Temple's inequality for atoms coupled to cavities on two tetrahedra that share a corner

The bonds ⟨ij⟩ are 1–2, 1–3, 1–4, 2–3, 2–4, 3–4, 4–5, 4–6, 4–7, 5–6, 5–7, 6–7. N bosonic excitations hop by −Σ t(bᵢ†bⱼ + bⱼ†bᵢ). On sites 1, 2, 3, 5, 6 and 7 a two-level atom holds at most one, at energy δ, and elsewhere a cavity holds any number, at energy 0. Enclose the lowest eigenvalue E₀ for
  (a) N = 3; t = 1; δ = 1
  (b) N = 3; t = 3; δ = −8
  (c) N = 3; t = 2; δ = −1

Bounds on energies and overlaps are rounded outwards (lower ones down, upper ones up). Percentages come from the rounded numbers as printed.

(a) Use the symmetric wavefunction ψ of the N positions, labelled by the sites' occupations. A hop from a site with n bosons then carries a factor n. No off-diagonal element is positive, so by Perron–Frobenius some ground state is nonnegative and has every symmetry. Up to the site permutations (1 5 2 6 3 7) and (1 2), the amplitudes (with their weights) are ψ₁ on 1110000 (12), ψ₂ on 1101000 (36), ψ₃ on 1100100 (108), ψ₄ on 1002000 (18), ψ₅ on 1001100 (54), ψ₆ on 0003000 (1). The weight w counts the configurations that share an amplitude, times N!/Π nᵢ!. H is symmetric for the squared norm Σ wψ², and ⟨H⟩ = Σ wψ(Hψ)/Σ wψ². On the amplitudes, H acts as
  (Hψ)₁ = 3ψ₁ − 3ψ₂
  (Hψ)₂ = −ψ₁ − 3ψ₃ − 2ψ₄
  (Hψ)₃ = −ψ₂ − ψ₃ − 2ψ₅
  (Hψ)₄ = −4ψ₂ − ψ₄ − 6ψ₅ − ψ₆
  (Hψ)₅ = −4ψ₃ − 2ψ₄ − 2ψ₅
  (Hψ)₆ = −18ψ₄

Delete row and column 4. What is left maps (1, 2, 2, 3, 1) to (−3, −7, −10, −14, 0), so none of its levels is below the smallest entry-by-entry ratio of the second vector to the first (Barta). By interlacing, the second level of these equations is at least β = −5. Then ⟨(H − E₀)(H − β)⟩ ≥ 0 gives E₀ ≥ ⟨H⟩ − σ²/(β − ⟨H⟩), for a state of variance σ² with ⟨H⟩ < β (Temple), while E₀ ≤ ⟨H⟩.

ψ = (0, 1, 0, 2, 1, 4) has Hψ = (−3, −4, −3, −16, −6, −36), and
  ⟨ψ|ψ⟩ = 36 + 72 + 54 + 16 = 178
  ⟨ψ|Hψ⟩ = −144 − 576 − 324 − 144 = −1188
  ⟨Hψ|Hψ⟩ = 108 + 576 + 972 + 4608 + 1944 + 1296 = 9504
So ⟨H⟩ = −1188/178 = −594/89 ≤ −6.6741 and σ² = 9504/178 − (1188/178)² ≈ 8.8489. In terms of the three sums, Temple's bound is (β⟨ψ|Hψ⟩ − ⟨Hψ|Hψ⟩)/(β⟨ψ|ψ⟩ − ⟨ψ|Hψ⟩), so E₀ ≥ [−5·(−1188) − 9504]/[−5·178 + 1188] = −1782/149 ≥ −11.9598.

ψ = (1, 2, 1, 6, 3, 14) has Hψ = (−3, −16, −9, −46, −22, −108), and
  ⟨ψ|ψ⟩ = 12 + 144 + 108 + 648 + 486 + 196 = 1594
  ⟨ψ|Hψ⟩ = −36 − 1152 − 972 − 4968 − 3564 − 1512 = −12204
  ⟨Hψ|Hψ⟩ = 108 + 9216 + 8748 + 38088 + 26136 + 11664 = 93960
So ⟨H⟩ = −12204/1594 = −6102/797 ≤ −7.6562 and σ² = 93960/1594 − (12204/1594)² ≈ 0.3285. Then E₀ ≥ [−5·(−12204) − 93960]/[−5·1594 + 12204] ≥ −7.7799. This state's squared overlap with the ground state is at least (β − ⟨H⟩)/(β − E₀) (Eckart), and so by the lower bound at least 0.955.

Hence −7.7799 ≤ E₀ ≤ −7.6562, a gap of 1.6% of the trial energy's depth below the best unsymmetrized configuration (at 0). Numerically (uncertified) E₀ ≈ −7.6913, so the lower bound has 72% of the slack.

(b) Now
  (Hψ)₁ = −24ψ₁ − 9ψ₂
  (Hψ)₂ = −3ψ₁ − 22ψ₂ − 9ψ₃ − 6ψ₄
  (Hψ)₃ = −3ψ₂ − 36ψ₃ − 6ψ₅
  (Hψ)₄ = −12ψ₂ − 14ψ₄ − 18ψ₅ − 3ψ₆
  (Hψ)₅ = −12ψ₃ − 6ψ₄ − 28ψ₅
  (Hψ)₆ = −54ψ₄

Delete row and column 5. What is left maps (2, 3, 3, 2, 3) to (−75, −111, −117, −73, −108), so β = −39.

ψ = (1, 2, 3, 3, 3, 4) has Hψ = (−42, −92, −132, −132, −138, −162), and
  ⟨ψ|ψ⟩ = 12 + 144 + 972 + 162 + 486 + 16 = 1792
  ⟨ψ|Hψ⟩ = −504 − 6624 − 42768 − 7128 − 22356 − 648 = −80028
  ⟨Hψ|Hψ⟩ = 21168 + 304704 + 1881792 + 313632 + 1028376 + 26244 = 3575916
So ⟨H⟩ = −80028/1792 ≤ −44.6584 and σ² = 3575916/1792 − (80028/1792)² ≈ 1.1088. Then E₀ ≥ [−39·(−80028) − 3575916]/[−39·1792 + 80028] ≥ −44.8545.

ψ = (4, 9, 13, 13, 14, 16) has Hψ = (−177, −405, −579, −590, −626, −702), and
  ⟨ψ|ψ⟩ = 192 + 2916 + 18252 + 3042 + 10584 + 256 = 35242
  ⟨ψ|Hψ⟩ = −8496 − 131220 − 812916 − 138060 − 473256 − 11232 = −1575180
  ⟨Hψ|Hψ⟩ = 375948 + 5904900 + 36206028 + 6265800 + 21161304 + 492804 = 70406784
So ⟨H⟩ = −1575180/35242 ≤ −44.6961 and σ² = 70406784/35242 − (1575180/35242)² ≈ 0.0675. Then E₀ ≥ [−39·(−1575180) − 70406784]/[−39·35242 + 1575180] ≥ −44.7080. This state's squared overlap with the ground state is at least 0.997.

Hence −44.7080 ≤ E₀ ≤ −44.6961, a gap of 0.057% of the trial energy's depth below the best unsymmetrized configuration (at −24). Numerically E₀ ≈ −44.6993, so the lower bound has 73% of the slack.

(c) Now
  (Hψ)₁ = −3ψ₁ − 6ψ₂
  (Hψ)₂ = −2ψ₁ − 6ψ₂ − 6ψ₃ − 4ψ₄
  (Hψ)₃ = −2ψ₂ − 11ψ₃ − 4ψ₅
  (Hψ)₄ = −8ψ₂ − 5ψ₄ − 12ψ₅ − 2ψ₆
  (Hψ)₅ = −8ψ₃ − 4ψ₄ − 10ψ₅
  (Hψ)₆ = −36ψ₄

Delete row and column 4. What is left maps (2, 3, 4, 5, 1) to (−24, −46, −70, −82, 0), so β = −35/2.

ψ = (0, 1, 1, 2, 2, 4) has Hψ = (−6, −20, −21, −50, −36, −72), and
  ⟨ψ|ψ⟩ = 36 + 108 + 72 + 216 + 16 = 448
  ⟨ψ|Hψ⟩ = −720 − 2268 − 1800 − 3888 − 288 = −8964
  ⟨Hψ|Hψ⟩ = 432 + 14400 + 47628 + 45000 + 69984 + 5184 = 182628
So ⟨H⟩ = −8964/448 = −2241/112 ≤ −20.0089 and σ² = 182628/448 − (8964/448)² ≈ 7.2946. Then E₀ ≥ [−(35/2)·(−8964) − 182628]/[−(35/2)·448 + 8964] ≥ −22.9164.

ψ = (1, 3, 3, 7, 5, 12) has Hψ = (−21, −66, −59, −143, −102, −252), and
  ⟨ψ|ψ⟩ = 12 + 324 + 972 + 882 + 1350 + 144 = 3684
  ⟨ψ|Hψ⟩ = −252 − 7128 − 19116 − 18018 − 27540 − 3024 = −75078
  ⟨Hψ|Hψ⟩ = 5292 + 156816 + 375948 + 368082 + 561816 + 63504 = 1531458
So ⟨H⟩ = −75078/3684 ≤ −20.3794 and σ² = 1531458/3684 − (75078/3684)² ≈ 0.3821. Then E₀ ≥ [−(35/2)·(−75078) − 1531458]/[−(35/2)·3684 + 75078] ≥ −20.5122. This state's squared overlap with the ground state is at least 0.955.

Hence −20.5122 ≤ E₀ ≤ −20.3794, a gap of 0.76% of the trial energy's depth below the best unsymmetrized configuration (at −3). Numerically E₀ ≈ −20.4097, so the lower bound has 77% of the slack.